Classical Heisenberg spins on the strained kagome lattice, with J₁ and J₂

The infinite strained kagome lattice has sites (1,−1), (1,1) of type A and (2,0) of type B, repeated with periods (4,0) and (2,2), with metric R² = x² + 4y². Each site has a classical unit vector S in three dimensions, and H = Σ J Sᵢ·Sⱼ, counting each pair once, with couplings labelled by symmetry class.

class | R² | example | pairs per site
1 | 4 | (−1,1) to (1,1), A–A | 2/3
2 | 5 | (1,1) to (2,0), A–B | 4/3

Bound the ground-state energy per site, E₀, for (J₁, J₂) = (10, 11), (5, −4), (6, −5) and (3, 2).

Decimal bounds are rounded outwards (lower ones down, upper ones up). Gaps come from the printed bounds.

The Luttinger–Tisza method relaxes |S| = 1 on every site to ⟨|S|²⟩ = 1 on average. The energy is then a quadratic form in Fourier modes, so E₀ ≥ min λ(k), where λ is the lowest eigenvalue of Λ = ½ Σ J e^(ik·r), summed over the separations r from one sublattice to another. Here k·r = ux + vy, and the sublattices are those of (1,1), (1,−1) and (2,0). The nonzero upper entries are
Λ₁₂ = J₁ cos 2u
Λ₁₃ = J₂ cos(u−v)
Λ₂₃ = J₂ cos(u+v)

Symmetric points of the zone, with some exact eigenvalues, are:
k₁ = (0°, 0°): −J₁, and two more
k₂ = (45°, 45°): −J₂, 0, J₂
k₃ = (0°, 90°): −J₁, 0, J₁

For (10, 11), in terms of each class's mean C = ⟨Sᵢ·Sⱼ⟩, the energy per site is E = (20/3)C₁ + (44/3)C₂ ≥ −64/3. A squared sum of the spins a, b, c, … of a cluster is never negative, and averaging it over the cluster's symmetry images constrains these means. Brackets give the classes of its pairs. Elaborate squares can do better than simple ones, but are listed only where they match the best bound from λ.
On the triangle a (−1,1), b (1,1), c (0,2) [ab in class 1; ac, bc in 2], L₁ = ⟨|a + b + c|²⟩ = 3 + 2C₁ + 4C₂ ≥ 0.
On the sites of L₁, ⟨|a + b + 2c|²⟩ = 6 + 2C₁ + 8C₂, so L₂ = 3 + C₁ + 4C₂ ≥ 0. So E + 11 = 3L₁ + (2/3)L₂ ≥ 0.
In floating point, λ = −11.3401, −11, −10 at the symmetric points. The least found is −11.3401, at k₁. That is weaker than the bound so far. The eigenvector at (0°, 0°) would need |S|² = (0.52, 0.52, 1.96) on the sublattices.
Lyons and Kaplan fix ⟨|S|²⟩ on each type of site, so a shift of Λ’s diagonal that sums to zero costs unit spins nothing. Adding −7/10 on A and 7/5 on B lifts the least λ to −107/10, at every k sampled. A grid of N steps along each reciprocal period misses at most B(2π/N)²/8, where B sums bounds on Λ's second derivatives in those phases. With B = 43/4, the grid N = 512 (refined only where needed, in interval arithmetic) has the least λ = −107/10, and so proves E₀ ≥ −10.7003, in 4 s.
Coplanar spins at azimuth k·r + φ on the site at r (one φ for each sublattice), with k = (56.6°, 0°), φ = (0°, 0°, 180°), all at polar angle 90° (as whenever none is given), have C = (−0.39394, −0.55048) and E ≤ −10.6999. So −10.7003 ≤ E₀ ≤ −10.6999. Relative to the size of the upper bound, the gaps were 99% (bonds), 2.8% (squares) and 0.0037% (Lyons–Kaplan, all from the grid and rounding).

For (5, −4), E = (10/3)C₁ − (16/3)C₂ ≥ −26/3.
On the sites of L₁, L₃ = ⟨|a + b − c|²⟩ = 3 + 2C₁ − 4C₂ ≥ 0. So E + 14/3 = (4/3)L₃ + (2/3)(1 + C₁) ≥ 0.
Here λ = −5, −4, −5 at the symmetric points. The least found is −5, at k₁ and k₃. That is weaker than the bound so far. The eigenvector at (0°, 75°) would need |S|² = (3/2, 3/2, 0) on the sublattices.
Adding 3/5 on A and −6/5 on B lifts the least λ to −22/5, at every k sampled. With B = 17/4, the grid N = 512 has the least λ = −22/5, and so proves E₀ ≥ −4.4001, in 4 s.
Coplanar spins with k = (0°, 0°), φ = (0°, −132.8°, −66.4°) have C = (−0.679441, 0.400349) and E ≤ −4.3999. So −4.4001 ≤ E₀ ≤ −4.3999. The gaps were 97% (bonds), 6.1% (squares) and 0.0045% (Lyons–Kaplan, all from the grid and rounding).

For (6, −5), E = 4C₁ − (20/3)C₂ ≥ −32/3. Better, E + 17/3 = (5/3)L₃ + (2/3)(1 + C₁) ≥ 0.
Here λ = −6, −5, −6 at the symmetric points. The least found is −6, at k₁ and k₃. That is weaker than the bound so far. The eigenvector at (0°, 40°) would need |S|² = (3/2, 3/2, 0) on the sublattices.
Adding 11/18 on A and −11/9 on B lifts the least λ to −5.3889, at every k sampled. With B = 21/4, the grid N = 512 has the least λ = −5.3889, and so proves E₀ ≥ −5.3890, in 4 s.
Coplanar spins with k = (65.4°, 0°), φ = (0°, 0°, 0°) have C = (−0.65342, 0.41628) and E ≤ −5.3888. So −5.3890 ≤ E₀ ≤ −5.3888. The gaps were 98% (bonds), 5.2% (squares) and 0.0037% (Lyons–Kaplan, all from the grid and rounding).

For (3, 2), E = 2C₁ + (8/3)C₂ ≥ −14/3.
On the rectangle a (1,−1), b (3,−1), c (1,1), d (3,1) [ab, cd in 1; ac, bd in a further class 4, with R² = 16; ad, bc in a further class 5, with R² = 20], ⟨|c + d − a − b|²⟩ = 4 + 4C₁ − 4C₄ − 4C₅, so 1 + C₁ − C₄ − C₅ ≥ 0. On a (1,−1), b (3,−1), c (2,0), d (1,1), e (3,1) [ab, de in 1; ac, bc, cd, ce in 2; ad, be in 4; ae, bd in 5], ⟨|2a + 2b + 2c + d + e|²⟩ = 14 + 10C₁ + 24C₂ + 8C₄ + 8C₅, so 7 + 5C₁ + 12C₂ + 4C₄ + 4C₅ ≥ 0. Adding these two with weights 4 and 1 cancels C₄ and C₅ and leaves L₄ = 11 + 9C₁ + 12C₂ ≥ 0. So E + 22/9 = (2/9)L₄ ≥ 0.
Here λ = −3, −2, −3 at the symmetric points. The least found is −3, at k₁ and k₃. That is weaker than the bound so far. The eigenvector at (0°, 30°) would need |S|² = (3/2, 3/2, 0) on the sublattices.
Adding 5/9 on A and −10/9 on B lifts the least λ to −22/9, at every k sampled.
Coplanar spins with k = (0°, 0°), φ = (0°, 141.1°, −109.5°) have C = (−0.7782, −0.3330) and E ≤ −2.4444. So −22/9 ≤ E₀ ≤ −2.4444. The gaps were 91% (bonds) and 0.0018% (squares, at the level of rounding).